Barta bounds for the 2sσ level of NeLi¹²⁺ at R = 0.6

An electron in ℝ³ has H = −½Δ − 10/r_A − 3/r_B in atomic units, with A and B fixed 0.6 apart. With ξ = (r_A+r_B)/0.6 and η = (r_B−r_A)/0.6, 2sσ is f(ξ)g(η), where f has one node and g has no node. We enclose its energy E without any integral.

Bounds are rounded outwards (lower ones down, upper ones up). Gaps come from the printed bounds.

For E = −(50/9)p², 2r_Ar_B(H−E) acts on fg as the sum of
X = −(ξ²−1)∂² − 2ξ∂ + p²(ξ²−1) − 7.8ξ and Y = −(1−η²)∂² + 2η∂ + p²(1−η²) − 4.2η.
X's second eigenvalue α and Y's lowest β grow with p and cancel at 2sσ, so α + β ≥ 0 at some p proves E ≥ −(50/9)p². Barta's inequality, applied between the nodes, keeps them within the ranges of Xf/f and Yg/g for trial functions with the right numbers of nodes. These ratios have poles unless Xf and Yg vanish at the nodes.

From below, take p = 1.69, t = (ξ−1)/(ξ+1) in [0,1), and f = (ξ+1)^(1.31) e^(−1.69ξ)h(t). Then Xf/f has the term (3.38×2.31 − 7.8)ξ ≥ 0.0078, and the rest is −5.7378 − 1.7161t − [t(1−t)²h″ + (1 − 6.14t − 1.62t²)h′]/h. Put h = (t−0.157)exp(∫v dt) with v ≈ 0.0175, which makes Xf vanish at 0.157. That makes the rest
0.6141 + 0.0758t − 0.0060t² − 0.0003t³,
which runs from 0.6141 at t = 0 to 0.6836 at 1. Adding the ξ term's 0.0078, α ≥ 0.621.
Put g = exp(∫v dη) with v = 1.86 − 0.06η. Then Yg/g = 2.8561 − 4.2η − 2.8561η² − (1−η²)(3.3996 − 0.2232η + 0.0036η²) + 2η(1.86 − 0.06η)
= −0.5435 − 0.2568η + 0.4199η² − 0.2232η³ + 0.0036η⁴,
whose turning and end values are 0.3600 at η = −1, −0.5946 at 0.51, −0.5929 at 0.77 and −0.6000 at 1. So β ≥ −0.600, α + β ≥ 0.021, and E ≥ −(50/9)(1.69)² ≥ −15.868. Here and below, coefficients are shown rounded, but each step and value uses the exact ones.

From above, take p = 1.675, and f = (ξ+1)^(1.328) e^(−1.675ξ)h(t). Then Xf/f has the term (3.35×2.328 − 7.8)ξ ≤ −0.0012, and the rest is −5.7768 − 1.7636t − [t(1−t)²h″ + (1 − 6.044t − 1.656t²)h′]/h. Put h = (t−0.159)exp(∫v dt) with v ≈ 0.0127, which makes Xf vanish at 0.159. That makes the rest
0.4998 + 0.0160t − 0.0041t² − 0.0002t³,
which runs from 0.4998 at t = 0 to 0.5116 at 1. Adding the ξ term's −0.0012, α ≤ 0.511.
Put g = exp(∫v dη) with v = 2.079 − 0.281η. Then Yg/g = 2.8056 − 4.2η − 2.8056η² − (1−η²)(4.0412 − 1.1684η + 0.0790η²) + 2η(2.079 − 0.281η)
= −1.2356 + 1.1264η + 0.5947η² − 1.1684η³ + 0.0790η⁴,
whose turning and end values are −0.5200 at η = −1, −1.5148 at −0.42, −0.5198 at 0.80 and −0.6040 at 1. So β ≤ −0.519, α + β ≤ −0.008, and E ≤ −(50/9)(1.675)² ≤ −15.58.

At p = 1.69, α's floor 0.621 becomes −1.50 with the node 0.157 at 0.147 and −0.05 with the node 0.157 at 0.167. At p = 1.69, β's floor −0.600 becomes −4.32 without the coefficient 1.86 and −0.70 without the coefficient −0.06. Without (ξ+1)^(1.31), Xf/f would fall like −4.42ξ and give no bound.

Tuning p, the nodes and the polynomials in the two exponents, of the listed degrees in t and η, gives these bounds on E. It starts from a fit to the finite-difference results below. The slack is how far the floors lie under α and β at the true p.
degrees | lower | upper | gap/(−E) | slack under α, β | time
1, 0 | −24.3 | −8.5 | 100% | 0.0006, 4 | 50 ms
1, 1 | −15.9 | −14.6 | 8.2% | 0.0006, 0.03 | 50 ms
2, 2 | −15.79 | −15.61 | 1.1% | 1×10⁻⁵, 0.007 | 70 ms
2, 3 | −15.775 | −15.741 | 0.22% | 1×10⁻⁵, 0.002 | 60 ms
3, 4 | −15.7722 | −15.7652 | 0.044% | <10⁻⁶, 0.0007 | 60 ms
4, 6 | −15.77112 | −15.77055 | 0.0036% | <10⁻⁶, 0.0001 | 0.1 s
5, 8 | −15.770966 | −15.770901 | 0.00041% | <10⁻⁶, 2×10⁻⁵ | 0.2 s

Finite differences, uncertified, give E ≈ −15.7709 and α = −β ≈ 0.5967, with f vanishing at t ≈ 0.157. At degree 2, the best Yg/g touches its floor at 0.54 (weight 0.57) and 1.00 (weight 0.43), the weights being the Lagrange multipliers of the search for the highest floor. As a distribution these have ⟨η⟩ = 0.74 and ⟨η²⟩ = 0.60, against the true 0.73 and 0.60.